First hole band in a continuum model of twisted bilayer WSe₂ at 3°, with a 2 meV bias

Take a moiré period of 6.3 nm and a mass of 0.43 mₑ, rounded so that a wave p = (h, j), in reciprocal vectors 60° apart, costs 118|p|² = 118(h² + hj + j²) meV. Summing over g = (1, 0), (−1, 1), (0, −1), and with illustrative couplings, one valley's holes see −42 Σ cos(g·r + 128°) + 1 in layer 1 and −42 Σ cos(g·r − 128°) − 1 in layer 2. Tunnelling out of layer 2 multiplies by −6 Σ exp(iq·r), over q = (−1/3, −1/3), (2/3, −1/3), (−1/3, 2/3). Bloch vector k has p = k + G + K in layer 1 and k + G − K in layer 2, with K = (1/3, 1/3). G is any reciprocal vector. With bands E₁(k) ≤ E₂(k) ≤ …, bound the first one's width W and the gap Δ = min E₂ − max E₁, and test whether the band is topological.

Bounds not marked as approximate are rounded outwards (lower ones down, upper ones up), scaled squared distances up and margins down. Percentages and bounds on W and Δ come from the printed numbers.

The potential is at least −125.8 and the tunnelling at most 18 in norm, so H ≥ 118|p|² − 143.8. Using that on the waves beyond a cutoff, in the Schur complement, gives a lower matrix to set against Ritz's. At Γ and ±K, combine each wave with its turns by 120°, which takes (1, 0) to (−1, 1), and by 240°, weighted by 1, ωᵐ and ω²ᵐ, with ω = exp(2πi/3). H conserves this rotation index m, and the waves with |p|² ≤ 1/3 give these small matrices:

k | m | layer: diagonal entry | size of coupling | lowest level ≤ | with more waves
Γ | 0 | 1: 118/3 + 1 − 42 cos 128° ≈ 66.19; 2: 118/3 − 1 − 42 cos 128° ≈ 64.19 | 12 | 53.15 | [44.51, 44.52]
Γ | 1 | 1: 118/3 + 1 − 42 cos 248° ≈ 56.07; 2: 118/3 − 1 − 42 cos 248° ≈ 54.07 | 6 | 48.99 | [39.68, 39.69]
Γ | 2 | 1: 118/3 + 1 − 42 cos 8° ≈ −1.26; 2: 118/3 − 1 − 42 cos 8° ≈ −3.26 | 6 | −8.34 | [−20.61, −20.60]
K | 0 | 1: 118/3 + 1 − 42 cos 128° ≈ 66.19; 2: −1 | 6√3 | −2.57 | [−28.41, −28.40]
K | 1 | 1: 118/3 + 1 − 42 cos 8° ≈ −1.258 | – | −1.25 | [−16.72, −16.71]
K | 2 | 1: 118/3 + 1 − 42 cos 248° ≈ 56.07 | – | 56.07 | [47.05, 47.06]
−K | 0 | 1: 1; 2: 118/3 − 1 − 42 cos 128° ≈ 64.19 | 6√3 | −0.66 | [−26.44, −26.43]
−K | 1 | 2: 118/3 − 1 − 42 cos 8° ≈ −3.258 | – | −3.25 | [−18.71, −18.70]
−K | 2 | 2: 118/3 − 1 − 42 cos 248° ≈ 54.07 | – | 54.07 | [45.15, 45.16]

In the whole zone |k| ≤ 1/√3, and one lower matrix serves for all levels below −13 if the omitted waves lie higher:

waves | omitted waves at least | upper − lower for E₁ and E₂ at the corners
24 | 118(√(13/3) − 1/√3)² − 143.8 ≈ 123 | up to about 3.4
42 | 118(√(19/3) − 1/√3)² − 143.8 ≈ 300 | up to about 0.15
72 | 118(√(31/3) − 1/√3)² − 143.8 ≈ 677 | up to about 0.0013

The rotations and a mirror with complex conjugation leave 1/6 of the zone, a triangle with corners Γ = (0, 0), K′ = (2/3, −1/3) and K = (1/3, 1/3) (K′ is equivalent to −K). Cut it into cells, and let μ ≤ E₁ be the lower matrix's least eigenvalue. For any point c, μ − 118|k − c|² is concave in k, so its least value at the corners bounds the whole cell. With rounded entries, four triangles give E₁ ≥ −33.37:

corners | μ there | c | 118 × squared distance to c | least difference
Γ, (1/3, −1/6), (1/6, 1/6) | −20.61, −22.83, −24.17 | (0.2, 0.02) | 5.24, 3.28, 2.10 | −26.27
(1/6, 1/6), (1/3, −1/6), K | −24.17, −22.83, −28.41 | (0.33, 0.13) | 2.60, 10.27, 4.96 | −33.37
(1/3, −1/6), (1/2, 0), K | −22.83, −24.36, −28.41 | (0.33, 0.13) | 10.27, 2.80, 4.96 | −33.37
(1/3, −1/6), K′, (1/2, 0) | −22.83, −26.44, −24.36 | (0.56, −0.2) | 5.31, 1.77, 3.73 | −28.21

From above, freeze each cell's lowest state at its centre. Its energy is convex in k, so the corners prove E₁ ≤ −12.12:

corners | frozen state's energy there
Γ, (1/3, −1/6), (1/6, 1/6) | −16.55, −18.74, −19.69
(1/6, 1/6), (1/3, −1/6), K | −23.42, −12.12, −22.90
(1/3, −1/6), (1/2, 0), K | −12.36, −23.51, −22.65
(1/3, −1/6), K′, (1/2, 0) | −20.27, −24.32, −20.32

E₂ is bounded from below like E₁, after adding to the lower matrix a large multiple of the projector on the centre's lowest state, which has rank one. Conversely, E₁ ≤ −28.4073 at K, E₁ ≥ −20.6065 at Γ and E₂ ≤ −21.1826 at about (0.523, −0.047), found by the bisection below, so Δ ≤ −0.5761 and W ≥ 7.8008. The slack is the distance to that, as a share of it. Now bisect the worst cell repeatedly, each half keeping its parent's bound if that is better. Here the corner values and distances aren't rounded.

triangles, at most | min E₁ ≥ | max E₁ ≤ | min E₂ ≥ | W ≤ | slack | time
4 | −33.26 | −12.12 | −26.50 | 21.14 | 171% | 0.2 s
16 | −28.44 | −20.03 | −21.64 | 8.41 | 7.8% | 0.8 s
64 | −28.4076 | −20.6060 | −21.1845 | 7.8016 | 0.010% | 3.1 s

So 7.8008 ≤ W ≤ 7.8016 and −0.5785 ≤ Δ ≤ −0.5761 meV. The bands overlap in energy, so these bounds don't show that band 1 is separate, or decide its Chern number.

As the bias (half of which is added to layer 1, and half taken from the last layer) varies from its 2 meV, these are the lowest state's m and the least margin by which it lies below the next:

bias | Γ | K | −K
0 | 2, by 5.6 | 0, by 9.7 | 0, by 9.7
5 | 2, by 7.5 | 0, by 14 | 0, by 4.7
15 | 2, by 15 | 0, by 24 | 1, by 5.1
40 | 2, by 40 | 0, by 49 | 1, by 29
80 | 2, by 64 | 0, by 89 | 1, by 63

So bands 1 and 2 touch at −K between 5 and 15.